Random isotopes in a harmonic three-leg ladder: the zero-point energy

Atoms of mass 1 on the infinite three-leg ladder (A sites on the middle leg, B sites on the outer two) have one displacement x each. An A site (1/3 of all) has 2 middle bonds and 2 rung bonds, and a B site has 2 outer bonds and 1 rung bond. A bond costs ½K(x_i − x_j)², with K = 1 (middle), 2 (outer) and 1 (rung), and each site has a tether ½x². Independently, with probability 2/3, each A atom has its mass multiplied by 1/2.
Bound the quantum ground-state energy per atom, e, with ħ = 1.

Bounds and ranges, including those in percent, are rounded outwards (lower ends down, upper ends up). Gaps and other percentages come from the printed bounds.

Let ξ = 1 or 2 be the factor on an A atom's inverse mass, so that ξ_k = ⟨ξᵏ⟩ = 5/3, 3, 17/3, 11. With D the force-constant matrix in mass-weighted coordinates, e = ½ tr √D per atom. This is 1.149926 to 1.149927 if every ξ = 1, and 1.301072 to 1.301073 if every ξ = 2. It is jointly concave in the ξ's and, as a trace norm, jointly convex in their square roots. By Jensen's inequality, the uniform crystal with ξ = 5/3 gives e ≤ 1.25605, and that with ξ = 1.628 ≤ ⟨√ξ⟩² gives e ≥ 1.25054. With Φ the force constants, D has the spectrum of D′ = √Φ M⁻¹ √Φ, which is linear in the ξ's. Raising one ξ lowers D′^(−1/2), and with it the slope of e in any other, so e is also concave in the probability. Two pure domains thus give e ≥ 1/3 × 1.149926 + 2/3 × 1.301072 ≥ 1.25069.

At most μ₀ = 1 mode per atom can have ω > 0. The moments μ_k = tr Dᵏ per atom are sums over closed walks on the atoms. Staying has the weight 5/m on A and 6/m on B, and stepping along a bond −K/m. Using one A atom j times brings a factor ξ_j:
μ₁ = 4 + (5/3)ξ₁ = 61/9
μ₂ = 88/3 + (4/3)ξ₁ + (25/3)ξ₂ + (2/3)ξ₁² = 1577/27
μ₃ = 240 + 12ξ₁ + 10ξ₂ + (125/3)ξ₃ + 10ξ₁ξ₂ = 5185/9
μ₄ = 2080 + (352/3)ξ₁ + (248/3)ξ₂ + (32/3)ξ₁² + (200/3)ξ₃ + (16/3)ξ₁ξ₂ + (625/3)ξ₄ + (200/3)ξ₁ξ₃ + 34ξ₂² + (4/3)ξ₁²ξ₂ = 167293/27

Now 2e sums ω over the modes, and μ_k sums ω²ᵏ. By Hölder's inequality, e ≤ ½√(μ₀μ₁) ≤ 1.3018 and e ≥ ½√(μ₁³/μ₂) ≥ 1.1544. Polynomials that are nonnegative for ω ≥ 0 and have no odd power beyond ω, summed over the modes, do better:
(ω − 2)²(ω − 3)²(ω² + 10ω + 31) = ω⁶ − 32ω⁴ + 583ω² − 1500ω + 1116 ≥ 0, so 3000e ≤ 1116μ₀ + 583μ₁ − 32μ₂ + μ₃, or e ≤ 1.2582.
ω(ω − 3)⁴(ω³ + 12ω² + 52.2ω + 86.4) = ω⁸ − 37.8ω⁶ + 567ω⁴ − 5103ω² + 6998.4ω ≥ 0, so 13996.8e ≥ 5103μ₁ − 567μ₂ + 37.8μ₃ − μ₄, or e ≥ 1.2182.

Such polynomials with n double roots need the moments up to μ_2n, and the best roots are Gauss nodes. The moments are exact, from an expansion in the fluctuations of ξ with the listed number of terms.
n | μ_2n/μ_(2n−1) | terms | e ≥ | e ≤ | gap/upper bound | seconds from n − 1 to n
2 | 10.8 | 263 | 1.2270 | 1.2567 | 2.4% | 0.002
3 | 12.0 | 824 | 1.2444 | 1.2518 | 0.59% | 0.004
4 | 12.8 | 2182 | 1.24887 | 1.25098 | 0.17% | 0.005
5 | 13.2 | 5262 | 1.25016 | 1.25082 | 0.053% | 0.007
6 | 13.5 | 12016 | 1.250561 | 1.250775 | 0.017% | 0.02
8 | 13.9 | 56640 | 1.250742 | 1.250762 | 0.0016% | 0.1
9 | 14.0 | 119200 | 1.250755 | 1.250761 | 0.00048% | 0.2
In all, 1.250755 ≤ e ≤ 1.250761.

The random mixture lies 0.005% to 0.006% above two pure domains, so zero-point motion strictly favours demixing. At other probabilities, with n = 12:
probability | μ₁ | μ₂ | e ≥ | e ≤ | excess over domains
0.1 | 35/6 | 42.44 | 1.165069 | 1.165070 | 0.002% to 0.003%
0.25 | 73/12 | 46.625 | 1.187771 | 1.187773 | 0.004% to 0.006%
0.5 | 6.5 | 161/3 | 1.225578 | 1.225579 | 0.006% to 0.007%
0.75 | 83/12 | 1459/24 | 1.263345 | 1.263346 | 0.004% to 0.005%
0.9 | 43/6 | 4883/75 | 1.285986 | 1.285987 | 0.002% to 0.003%